Casimir bounds for a Heisenberg magnet on the infinite face-centred cubic lattice

Site i has spin sᵢ and spin vector Sᵢ (ħ = 1), for which its name also stands. Letters name the sites of a cell, subscripts give the cell's coordinates, and H is the sum of h over all translations. Enclose the ground-state energy per cell, e₀, for
  (a) h = a₀₀₀·a₁₀₀ + a₀₀₁·a₀₁₀ + 3a₀₀₀·a₀₁₀ + 3a₀₀₀·a₀₀₁ + 3a₀₁₀·a₁₀₀ + 3a₀₀₁·a₁₀₀, with all spins 5/2
  (b) h = −a₀₀₀·a₁₀₀ − a₀₀₁·a₀₁₀ + 2a₀₀₀·a₀₁₀ + 2a₀₀₀·a₀₀₁ + 2a₀₁₀·a₁₀₀ + 2a₀₀₁·a₁₀₀, with all spins 3/2
  (c) h = −a₀₀₀·a₁₀₀ − a₀₀₁·a₀₁₀ + 2a₀₀₀·a₀₁₀ + 2a₀₀₀·a₀₀₁ + 2a₀₁₀·a₁₀₀ + 2a₀₀₁·a₁₀₀, with all spins 1

(a) Giving each term its own lowest eigenvalue, e₀ ≥ −245/2. Larger blocks can do better, and the addition of angular momenta solves some of them. Translates of a term count as the same term.

If the spins of two groups of sites add up to p ≥ q, the scalar product of their spin vectors is at least −q(p + 1). Allowing stars (a site with up to four of its neighbours, or all twelve), write h as the sum of the left sides in
  (2/5)a₁₁₁·(a₁₁₀ + a₂₁₀ + a₂₀₁ + a₀₂₁) ≥ −(2/5)·(5/2)·11 = −11
  (2/5)a₁₀₁·(a₁₀₀ + a₂₀₀ + a₀₀₂ + a₁₀₂) ≥ −11
  (2/5)a₀₁₁·(a₀₁₀ + a₀₀₁ + a₁₀₁ + a₀₁₂) ≥ −11
  (4/5)a₀₁₁·(a₁₁₀ + a₀₀₁ + a₁₀₁ + a₀₂₁) ≥ −(4/5)·(5/2)·11 = −22
  (1/2)a₁₁₁·(a₁₁₀ + a₂₁₀ + a₁₂₀ + a₁₀₁ + a₂₀₁ + a₀₁₁ + a₂₁₁ + a₀₂₁ + a₁₂₁ + a₁₀₂ + a₀₁₂ + a₁₁₂) ≥ −(1/2)·(5/2)·31 = −155/4
The shared terms add up: 2/5 + (2/5)·2 + (2/5)·2 + (1/2)·2 = 3 for a₀₀₀·a₀₀₁; 2/5 + (2/5)·2 + 4/5 + (1/2)·2 = 3 for a₀₀₁·a₁₀₀; (2/5)·2 + 2/5 + 4/5 + (1/2)·2 = 3 for a₀₁₀·a₁₀₀; 2/5 + (4/5)·2 + (1/2)·2 = 3 for a₀₀₀·a₀₁₀; (1/2)·2 = 1 for a₀₀₁·a₀₁₀, a₀₀₀·a₁₀₀. So e₀ ≥ −375/4 = −93.75.

Over all pairs of a group with total spin S, Σ Sᵢ·Sⱼ = [S(S+1) − Σ sᵢ(sᵢ+1)]/2. Allowing fully connected groups, write h as the sum of the left sides in
  a₁₁₁·(a₁₁₀ + a₂₁₀ + a₁₀₁ + a₀₁₂) ≥ −(5/2)·11 = −55/2
  (1/2)a₁₁₁·(a₁₁₀ + a₂₀₁ + a₀₂₁ + a₁₁₂) ≥ −(1/2)·(5/2)·11 = −55/4
  (1/2)a₁₁₀·(a₁₀₀ + a₂₀₀ + a₀₂₀ + a₁₂₀) ≥ −55/4
  a₀₀₀·a₁₀₀ + a₀₀₀·a₀₁₀ + a₀₀₀·a₀₀₁ + a₁₀₀·a₀₁₀ + a₁₀₀·a₀₀₁ + a₀₁₀·a₀₀₁ ≥ (0 − 4·(35/4))/2 = −35/2
Here 1 + (1/2)·2 + 1 = 3 for a₀₀₀·a₀₀₁, a₀₀₀·a₀₁₀; 1·2 + 1 = 3 for a₀₀₁·a₁₀₀; (1/2)·2 + (1/2)·2 + 1 = 3 for a₀₁₀·a₁₀₀. So e₀ ≥ −145/2 = −72.5. Allowing bipartite blocks (two groups with every bond between them) gains nothing.

For an upper bound, take the state, repeated under the translations (x, y, z) with y + z even, with
  a₀₀₀ᶻ = −5/2, a₀₁₀ᶻ = 5/2
A bond between separate factors of the state gives ⟨Sᵢᶻ⟩⟨Sⱼᶻ⟩. Two cells give e₀ ≤ [(−5/2)·(−5/2) + (−5/2)·(−5/2) + 3·(−5/2)·(5/2) + 3·(−5/2)·(5/2) + 3·(−5/2)·(5/2) + 3·(−5/2)·(5/2) + (5/2)·(5/2) + (5/2)·(5/2) + 3·(5/2)·(−5/2) + 3·(5/2)·(−5/2) + 3·(5/2)·(−5/2) + 3·(5/2)·(−5/2)]/2 = −125/2 = −62.5.

Hence −72.5 ≤ e₀ ≤ −62.5, a gap of 16% of the trial energy's depth below the spectrum's mean (at 0).

(b) Term by term, e₀ ≥ −69/2.

Allowing stars, write h as the sum of the left sides in
  −a₀₀₀·a₁₀₀ ≥ −9/4
  −a₀₀₁·a₀₁₀ ≥ −9/4
  (2/3)a₀₁₁·(a₀₁₀ + a₁₁₀ + a₀₀₁ + a₀₂₁) ≥ −(2/3)·(3/2)·7 = −7
  (1/3)a₁₀₁·(a₁₀₀ + a₂₀₀ + a₀₀₂ + a₁₀₂) ≥ −(1/3)·(3/2)·7 = −7/2
  (1/3)a₁₁₁·(a₁₁₀ + a₂₀₁ + a₀₂₁ + a₁₁₂) ≥ −7/2
  (2/3)a₁₁₁·(a₂₁₀ + a₁₀₁ + a₂₀₁ + a₀₂₁) ≥ −7
Here 2/3 + (1/3)·2 + (1/3)·2 = 2 for a₀₀₀·a₀₀₁; 2/3 + (1/3)·2 + 2/3 = 2 for a₀₀₁·a₁₀₀; (2/3)·2 + 2/3 = 2 for a₀₀₀·a₀₁₀; (1/3)·2 + (2/3)·2 = 2 for a₀₁₀·a₁₀₀. So e₀ ≥ −51/2 = −25.5. Allowing fully connected groups gains nothing. Allowing bipartite blocks gains nothing.

For an upper bound, take the state, repeated under the translations (x, y, z) with y + z even, with
  a₀₁₀ᶻ = 3/2, a₀₁₁ᶻ = −3/2
Two cells give e₀ ≤ [−(−3/2)·(−3/2) − (−3/2)·(−3/2) + 2·(−3/2)·(3/2) + 2·(−3/2)·(3/2) + 2·(−3/2)·(3/2) + 2·(−3/2)·(3/2) − (3/2)·(3/2) − (3/2)·(3/2) + 2·(3/2)·(−3/2) + 2·(3/2)·(−3/2) + 2·(3/2)·(−3/2) + 2·(3/2)·(−3/2)]/2 = −45/2 = −22.5.

Hence −25.5 ≤ e₀ ≤ −22.5, a gap of 13% of the trial energy's depth below the spectrum's mean (at 0).

(c) Term by term, e₀ ≥ −18.

Allowing stars, write h as the sum of the left sides in
  −a₀₀₀·a₁₀₀ ≥ −1
  −a₀₀₁·a₀₁₀ ≥ −1
  (2/3)a₀₁₁·(a₀₁₀ + a₁₁₀ + a₀₀₁ + a₀₂₁) ≥ −(2/3)·1·5 = −10/3
  (1/3)a₁₀₁·(a₁₀₀ + a₂₀₀ + a₀₀₂ + a₁₀₂) ≥ −(1/3)·1·5 = −5/3
  (1/3)a₁₁₁·(a₁₁₀ + a₂₀₁ + a₀₂₁ + a₁₁₂) ≥ −5/3
  (2/3)a₁₁₁·(a₂₁₀ + a₁₀₁ + a₂₀₁ + a₀₂₁) ≥ −10/3
Here 2/3 + (1/3)·2 + (1/3)·2 = 2 for a₀₀₀·a₀₀₁; 2/3 + (1/3)·2 + 2/3 = 2 for a₀₀₁·a₁₀₀; (2/3)·2 + 2/3 = 2 for a₀₀₀·a₀₁₀; (1/3)·2 + (2/3)·2 = 2 for a₀₁₀·a₁₀₀. So e₀ ≥ −12. Allowing fully connected groups gains nothing. Allowing bipartite blocks gains nothing.

For an upper bound, take the state, repeated under the translations (x, y, z) with y + z even, with
  a₀₁₀ᶻ = 1, a₀₁₁ᶻ = −1
Two cells give e₀ ≤ [−(−1)·(−1) − (−1)·(−1) + 2·(−1) + 2·(−1) + 2·(−1) + 2·(−1) − 1 − 1 + 2·(−1) + 2·(−1) + 2·(−1) + 2·(−1)]/2 = −10.

Hence −12 ≤ e₀ ≤ −10, a gap of 20% of the trial energy's depth below the spectrum's mean (at 0).